Ground-state phase diagram of the Ising model on the layered tetragonal lattice

The infinite layered tetragonal lattice consists of the integer points (x, y, z), with metric R² = 2x² + 2y² + 3z². Each site has a spin σ = ±1, and H = Σ J σᵢσⱼ, counting each pair once, with couplings labelled by symmetry class.

class | R² | example | pairs per site
1 | 2 | (0,0,0) to (1,0,0) | 2
2 | 3 | (0,0,0) to (0,0,1) | 1
5 | 7 | (0,0,0) to (1,1,1) | 4
7 | 10 | (0,0,0) to (2,1,0) | 4

Bound the ground-state energy per site, E₀, for all real J₁, J₂, J₅ and J₇.

With spatial averages C = ⟨σᵢσⱼ⟩, the energy per site is E = 2J₁C₁ + J₂C₂ + 4J₅C₅ + 4J₇C₇. An inequality that holds in every state of a small cluster can be averaged over all the cluster's symmetry images. That makes it a linear constraint on these moments in any configuration, periodic or not. Below, a, b, c, … are the values on a cluster's sites, in order, and brackets give the classes of their pairs.

On the parallelogram a (1,1,0), b (−1,0,0), c (0,0,0), d (0,1,0) [bc, cd, da in class 1; ab in 7], one of a ≠ b, b = c, c = d, d = a must fail. Their failure rates obey (1 + C₇)/2 + 3(1 − C₁)/2 ≥ 1, or L₁ = 2 − 3C₁ + C₇ ≥ 0.
On the tetrahedron a (1,1,0), b (1,0,0), c (0,0,0), d (0,0,1) [ab, bc in 1; cd in 2; da in 5], one of a = b, b = c, c = d, d ≠ a must fail. Their failure rates obey 2(1 − C₁)/2 + (1 − C₂)/2 + (1 + C₅)/2 ≥ 1, or L₂ = 2 − 2C₁ − C₂ + C₅ ≥ 0.
On the tetrahedron a (0,0,0), b (1,0,0), c (1,1,0), d (0,0,1) [ab, bc in 1; da in 2; cd in 5], one of a = b, b = c, c = d, d ≠ a must fail. Their failure rates obey 2(1 − C₁)/2 + (1 − C₅)/2 + (1 + C₂)/2 ≥ 1, or L₃ = 2 − 2C₁ + C₂ − C₅ ≥ 0.
On a (0,1,0), b (0,0,0), c (1,2,0), d (2,0,0) [ab in 1; bc, cd, da in 7], one of a = b, b ≠ c, c ≠ d, d ≠ a must fail. Their failure rates obey (1 − C₁)/2 + 3(1 + C₇)/2 ≥ 1, or L₄ = 2 − C₁ + 3C₇ ≥ 0.
On the tetrahedron a (0,0,1), b (0,0,0), c (2,1,0), d (1,−1,0) [ab in 2; da in 5; bc, cd in 7], one of a = b, b = c, c = d, d ≠ a must fail. Their failure rates obey (1 − C₂)/2 + 2(1 − C₇)/2 + (1 + C₅)/2 ≥ 1, or L₅ = 2 − C₂ + C₅ − 2C₇ ≥ 0.
On the tetrahedron a (0,0,0), b (0,0,1), c (1,−1,0), d (2,1,0) [ab in 2; bc in 5; cd, da in 7], one of a = b, b ≠ c, c ≠ d, d ≠ a must fail. Their failure rates obey (1 − C₂)/2 + (1 + C₅)/2 + 2(1 + C₇)/2 ≥ 1, or L₆ = 2 − C₂ + C₅ + 2C₇ ≥ 0.
On the tetrahedron a (0,0,1), b (1,−1,0), c (2,1,0), d (0,0,0) [da in 2; ab in 5; bc, cd in 7], one of a = b, b = c, c = d, d ≠ a must fail. Their failure rates obey (1 − C₅)/2 + 2(1 − C₇)/2 + (1 + C₂)/2 ≥ 1, or L₇ = 2 + C₂ − C₅ − 2C₇ ≥ 0.
On the tetrahedron a (1,−1,0), b (0,0,1), c (0,0,0), d (2,1,0) [bc in 2; ab in 5; cd, da in 7], one of a = b, b ≠ c, c ≠ d, d ≠ a must fail. Their failure rates obey (1 − C₅)/2 + (1 + C₂)/2 + 2(1 + C₇)/2 ≥ 1, or L₈ = 2 + C₂ − C₅ + 2C₇ ≥ 0.
On the sites of L₄, one of a ≠ b, b = c, c = d, d = a must fail. Their failure rates obey (1 + C₁)/2 + 3(1 − C₇)/2 ≥ 1, or L₉ = 2 + C₁ − 3C₇ ≥ 0.
On the tetrahedron a (0,0,0), b (0,0,1), c (1,1,0), d (1,0,0) [cd, da in 1; ab in 2; bc in 5], one of a = b, b ≠ c, c ≠ d, d ≠ a must fail. Their failure rates obey (1 − C₂)/2 + (1 + C₅)/2 + 2(1 + C₁)/2 ≥ 1, or L₁₀ = 2 + 2C₁ − C₂ + C₅ ≥ 0.
On the tetrahedron a (1,1,0), b (0,0,1), c (0,0,0), d (1,0,0) [cd, da in 1; bc in 2; ab in 5], one of a = b, b ≠ c, c ≠ d, d ≠ a must fail. Their failure rates obey (1 − C₅)/2 + (1 + C₂)/2 + 2(1 + C₁)/2 ≥ 1, or L₁₁ = 2 + 2C₁ + C₂ − C₅ ≥ 0.
On the sites of L₁, one of a = b, b ≠ c, c ≠ d, d ≠ a must fail. Their failure rates obey (1 − C₇)/2 + 3(1 + C₁)/2 ≥ 1, or L₁₂ = 2 + 3C₁ − C₇ ≥ 0.
On a (0,−1,0), b (0,0,0), c (2,0,0), d (0,1,0), e (1,0,1) [ab, bd in 1; be, ce in a further class 4, with R² = 5; ae, de in 5; ad, bc in a further class 6, with R² = 8; ac, cd in 7], ⟨(a−b+c+d−e)²⟩ = 5 − 4C₁ − 4C₅ + 4C₇ ≥ 1, as the sum is odd, so L₁₃ = 1 − C₁ − C₅ + C₇ ≥ 0.
On the sites of L₁₃, ⟨(a−b+c+d+e)²⟩ = 5 − 4C₁ + 4C₅ + 4C₇ ≥ 1, so L₁₄ = 1 − C₁ + C₅ + C₇ ≥ 0.
On the sites of L₁₃, ⟨(a+b−c+d−e)²⟩ = 5 + 4C₁ − 4C₅ − 4C₇ ≥ 1, so L₁₅ = 1 + C₁ − C₅ − C₇ ≥ 0.
On the sites of L₁₃, ⟨(a+b−c+d+e)²⟩ = 5 + 4C₁ + 4C₅ − 4C₇ ≥ 1, so L₁₆ = 1 + C₁ + C₅ − C₇ ≥ 0.

These, with the obvious 1 + C₂ ≥ 0 and 1 − C₂ ≥ 0, enclose a polytope with 10 vertices. As E is linear, its least value at a vertex bounds E₀ from below.

vertex | k with Lₖ = 0 | C₁ | C₂ | C₅ | C₇ | E
I | 1, 2, 3, 5, 7, 9, 13, 15 | 1 | 1 | 1 | 1 | 2J₁ + J₂ + 4J₅ + 4J₇
II | 1, 2, 3, 5, 7, 9, 14, 16 | 1 | −1 | −1 | 1 | 2J₁ − J₂ − 4J₅ + 4J₇
III | 2, 5, 6, 10, 14, 16 | 0 | 1 | −1 | 0 | J₂ − 4J₅
IV | 3, 7, 8, 11, 13, 15 | 0 | −1 | 1 | 0 | 4J₅ − J₂
V | 4, 6, 8, 10, 11, 12, 13, 15 | −1 | 1 | 1 | −1 | J₂ + 4J₅ − 2J₁ − 4J₇
VI | 4, 6, 8, 10, 11, 12, 14, 16 | −1 | −1 | −1 | −1 | −2J₁ − J₂ − 4J₅ − 4J₇
VII | 1, 2, 4, 6, 13, 14 | 1/2 | 1 | 0 | −1/2 | J₁ + J₂ − 2J₇
VIII | 1, 3, 4, 8, 13, 14 | 1/2 | −1 | 0 | −1/2 | J₁ − J₂ − 2J₇
IX | 5, 9, 10, 12, 15, 16 | −1/2 | 1 | 0 | 1/2 | J₂ + 2J₇ − J₁
X | 7, 9, 11, 12, 15, 16 | −1/2 | −1 | 0 | 1/2 | 2J₇ − J₁ − J₂

Periodic structures realize these:
I: σ = +1 everywhere.
II: σ = −1 only where z ≡ 0 mod 2 (2-site cell).
III: σ = −1 only where y ≡ 0 mod 2 (2-site cell).
IV: σ = −1 only where y + z ≡ 0 mod 2 (2-site cell).
V: σ = −1 only where x + y ≡ 0 mod 2 (2-site cell).
VI: σ = −1 only where x + y + z ≡ 0 mod 2 (2-site cell).
VII: σ = −1 only where y ≡ 0, 1 mod 4 (4-site cell).
VIII: σ = −1 only where y + 2z ≡ 0, 1 mod 4 (4-site cell).
IX: σ = −1 only where 2x + y ≡ 0, 1 mod 4 (4-site cell).
X: σ = −1 only where 2x + y + 2z ≡ 0, 1 mod 4 (4-site cell).

As all 10 are realized, the bound is always exact. A realized vertex is a ground state wherever no adjacent vertex (in brackets) is lower, for example:
VIII: J₁ + 2J₂ + 4J₅ + 6J₇ ≥ 0 (I), J₁ + 6J₇ ≥ 4J₅ (II), 4J₅ + 2J₇ ≥ J₁ (IV), 2J₂ + 4J₅ ≥ 3J₁ + 2J₇ (V), 3J₁ + 4J₅ + 2J₇ ≤ 0 (VI), J₂ ≥ 0 (VII).
IX: 3J₁ + 4J₅ + 2J₇ ≥ 0 (I), 3J₁ + 2J₇ ≥ 2J₂ + 4J₅ (II), J₁ ≥ 4J₅ + 2J₇ (III), 4J₅ ≥ J₁ + 6J₇ (V), J₁ + 2J₂ + 4J₅ + 6J₇ ≤ 0 (VI), J₂ ≤ 0 (X).
X: 3J₁ + 2J₂ + 4J₅ + 2J₇ ≥ 0 (I), 3J₁ + 2J₇ ≥ 4J₅ (II), J₁ + 4J₅ ≥ 2J₇ (IV), 2J₂ + 4J₅ ≥ J₁ + 6J₇ (V), J₁ + 4J₅ + 6J₇ ≤ 0 (VI), J₂ ≥ 0 (IX).

The last table starts from the box in which each moment has its own range, and admits the Lₖ by cluster size. It counts the region's vertices and those that a structure realizes. The searches whose results were kept took 0.04 s, with candidate clusters and inequalities already listed.

inequalities | vertices | realized | relative volume
none | 16 | 4 | 4.00
up to 4 sites | 18 | 10 | 1.42
up to 5 sites | 10 | 10 | 1.00